A donor in a prolate valley and a magnetic field

The masses along x, y and z are 1, 1 and 5. In effective atomic units H = ½(p_x + A_x)² + ½(p_y + A_y)² + 0.1p_z² − 1/r, with A = 0.025(−y, x, 0) for a field B = 0.05. Enclose E, the lowest level with L_z = m = 0 and even parity under z → −z, in the 3D continuum.

Bounds are rounded outwards (lower ones down, upper ones up), and each ε up to which W ≥ 0 is proved is rounded down. Gaps and percentages come from the printed numbers.

Without the attraction the spectrum starts at E₀ = 0.025, the lowest Landau level.

Lowering every inverse mass to 0.2 and dropping the harmonic term leaves a Coulomb level with n = 1, so E ≥ −1/(2·0.2·1²) ≥ −2.5000. The kinetic energy contains 0.1(p_x² + p_y² + p_z²) and 0.4(p_x² + p_y²). Each can take part of the charge, as a Coulomb problem in 3 and 2 dimensions with n ≥ 1 and 1/2. Shares in the ratio 0.2 : 0.2 give E ≥ −1/0.8 ≥ −1.2500. From above, the trial function e^(−λr) with nℓ = 1s has ⟨H⟩ = (11/30)λ² − λ + 0.000625/λ², and λ = 1.4 gives E ≤ −0.6810.

To prove E ≥ ε, show that H − ε has no negative eigenvalue. For a share t of the kinetic energy, write H − ε = [t(p² + λ²)/2 − 1/r] + W. The bracket is diagonal in the Sturmians, which are Coulomb functions with the common exponent λ and ⟨1/r⟩ = 1. Its entries are tλn − 1, with n = radial nodes + ℓ + 1, so only the first few are negative. W is a sum of squares ‖Xψ‖². Projecting each Xψ on a few Sturmians can only lower it, and leaves a finite matrix (Bazley–Fox).

Take t = 0.2, λ = 3.2 and ε = −1.0041, so that W = 0.4|p_x − ip_y − 0.025i(x − iy)|² + 0.0000625(x² + y²) + 0.0001 in this sector, where |X|² means X†X. Drop the last term, which is positive. Let c₁ to c₈ be ψ's coefficients on (nℓ) = 1s, 2s, 3s, 3d, 4s, 4d, 5s, 5d. The bracket is nonnegative on all others, and on these it gives
  −0.36c₁² + 0.28c₂² + 0.92c₃² + 0.92c₄² + 1.56c₅² + 1.56c₆² + 2.2c₇² + 2.2c₈².
Projected on n ≤ 3, the term in |p_x − ip_y − 0.025i(x − iy)|² adds
  0.7618(c₁ + 0.4810c₂ − 0.5797c₃ + 0.8228c₄ − 0.3402c₅ + 0.3377c₆ + 0.001835c₇ − 0.001535c₈)²
  + 0.8353(c₂ + 0.01914c₃ − 0.007847c₄ − 0.7280c₅ + 0.7228c₆ + 0.003898c₇ − 0.003262c₈)².
The term in x² + y² adds
  3.815e-6(c₁ − 2.121c₂ + 1.732c₃ − 1.225c₄ − 0.5000c₅ + 0.5000c₆)²
  + 9.537e-6(c₂ − 2.449c₃ + 0.6928c₄ + 2.121c₅ − 1.273c₆ − 0.6325c₇ + 0.5292c₈)².
The sum has the diagonal 0.402, 1.29, 1.18, 1.44, 2.09, 2.08, 2.20, 2.20. Eliminating c₈ down to c₁ gives the pivots 2.20, 2.20, 2.08, 1.96, 1.40, 1.08, 0.856, 0.018. With no negative pivots, E ≥ −1.0041.

Now every square is projected on n ≤ N + 1 and ℓ ≤ max ℓ + 1. The upper bound is Rayleigh–Ritz's on n ≤ N, with its own λ, and both are checked in interval arithmetic.
N | max ℓ | functions | λ | t | lower | upper | gap/binding | seconds, given λ
1 | 0 | 1 | 3.5 | 0.17 | −1.05 | −0.68 | 0.45 | 0.03
2 | 1 | 2 | 3 | 0.19 | −1.00 | −0.68 | 0.39 | 0.03
3 | 2 | 4 | 2.9 | 0.2 | −0.829 | −0.769 | 0.074 | 0.03
5 | 4 | 9 | 2.9 | 0.19 | −0.804 | −0.7865 | 0.021 | 0.03
7 | 6 | 16 | 4 | 0.1 | −0.7955 | −0.7895 | 0.0074 | 0.03
10 | 9 | 30 | 4 | 0.1 | −0.7927 | −0.79046 | 0.0027 | 0.04
14 | 13 | 56 | 5 | 0.065 | −0.79132 | −0.790684 | 7.8e-4 | 0.04
20 | 17 | 108 | 6 | 0.045 | −0.79091 | −0.790726 | 2.3e-4 | 0.05
28 | 21 | 198 | 8 | 0.025 | −0.790784 | −0.7907317 | 6.4e-5 | 0.08
40 | 27 | 378 | 10 | 0.016 | −0.790748 | −0.7907330 | 1.8e-5 | 0.2
55 | 35 | 684 | 15 | 0.0072 | −0.7907372 | −0.7907332 | 4.9e-6 | 0.7
The binding energy obeys 0.8157332 ≤ E₀ − E ≤ 0.8157372, and relative gaps use its lower end. The earlier lower bounds fall short of the best upper one by 210% (heaviest mass), 56% (split charge) and 26% (the worked projection).

At N = 28 and ε = −0.790784, W = 0.4875|p_x − ip_y − 0.025i(x − iy)|² + 0.0000078125(x² + y²) + 0.0875p_z² + 0.015159. Without the term in |p_x − ip_y − 0.025i(x − iy)|², the bound is −8.8; without x² + y², the bound is −0.790793; without p_z², the bound is −1.18.

Keeping only the lowest angular momenta, at N = 28 and the same λ, with t searched afresh:
max ℓ | its weight in ψ at N = 55 (uncertified) | lower | upper
0 | 0.91024 | −1.10 | −0.68
2 | 0.08224 | −0.812 | −0.775
4 | 0.00684 | −0.7929 | −0.7888
6 | 6.2e-4 | −0.79101 | −0.79050
8 | 6.0e-5 | −0.790809 | −0.790703

At N = 28 and λ = 8, a small t leaves more Sturmians with tλn < 1, and a large t makes W ≥ 0 fail sooner:
t | 1/(tλ) | W ≥ 0 is proved up to ε = | lower
0.003 | 41.7 | −0.0711 | none found
0.006 | 20.8 | −0.1672 | none found
0.01 | 12.5 | −0.2953 | −0.79097
0.025 | 5.00 | −0.7757 | −0.790784
0.05 | 2.50 | −1.5763 | −1.577

The best Ritz function's moments (uncertified), with the first trial's in brackets, are ⟨1/r⟩ ≈ 1.58 (1.40), ⟨x² + y²⟩ ≈ 1.13 (1.02), ⟨z²⟩ ≈ 0.166 (0.510), ⟨p_x² + p_y²⟩ ≈ 1.20 (1.31) and ⟨p_z²⟩ ≈ 1.89 (0.653).

Other levels, bounded the same way:
sector | level | lower | upper | level − E ≥ | ≤
m = 0, odd in z | 1 | −0.29209 | −0.29208 | 0.49864 | 0.49866
m = −1, even in z | 1 | −0.18117 | −0.18114 | 0.60956 | 0.60960
m = −1, odd in z | 1 | −0.11405 | −0.11403 | 0.67668 | 0.67671

Varying B:
B | E₀ | binding at least | at most
0.015 | 0.0075 | 0.79855 | 0.79857
0.035 | 0.0175 | 0.80841 | 0.80843
0.05 | 0.025 | 0.81573 | 0.81574
0.07 | 0.035 | 0.82539 | 0.82541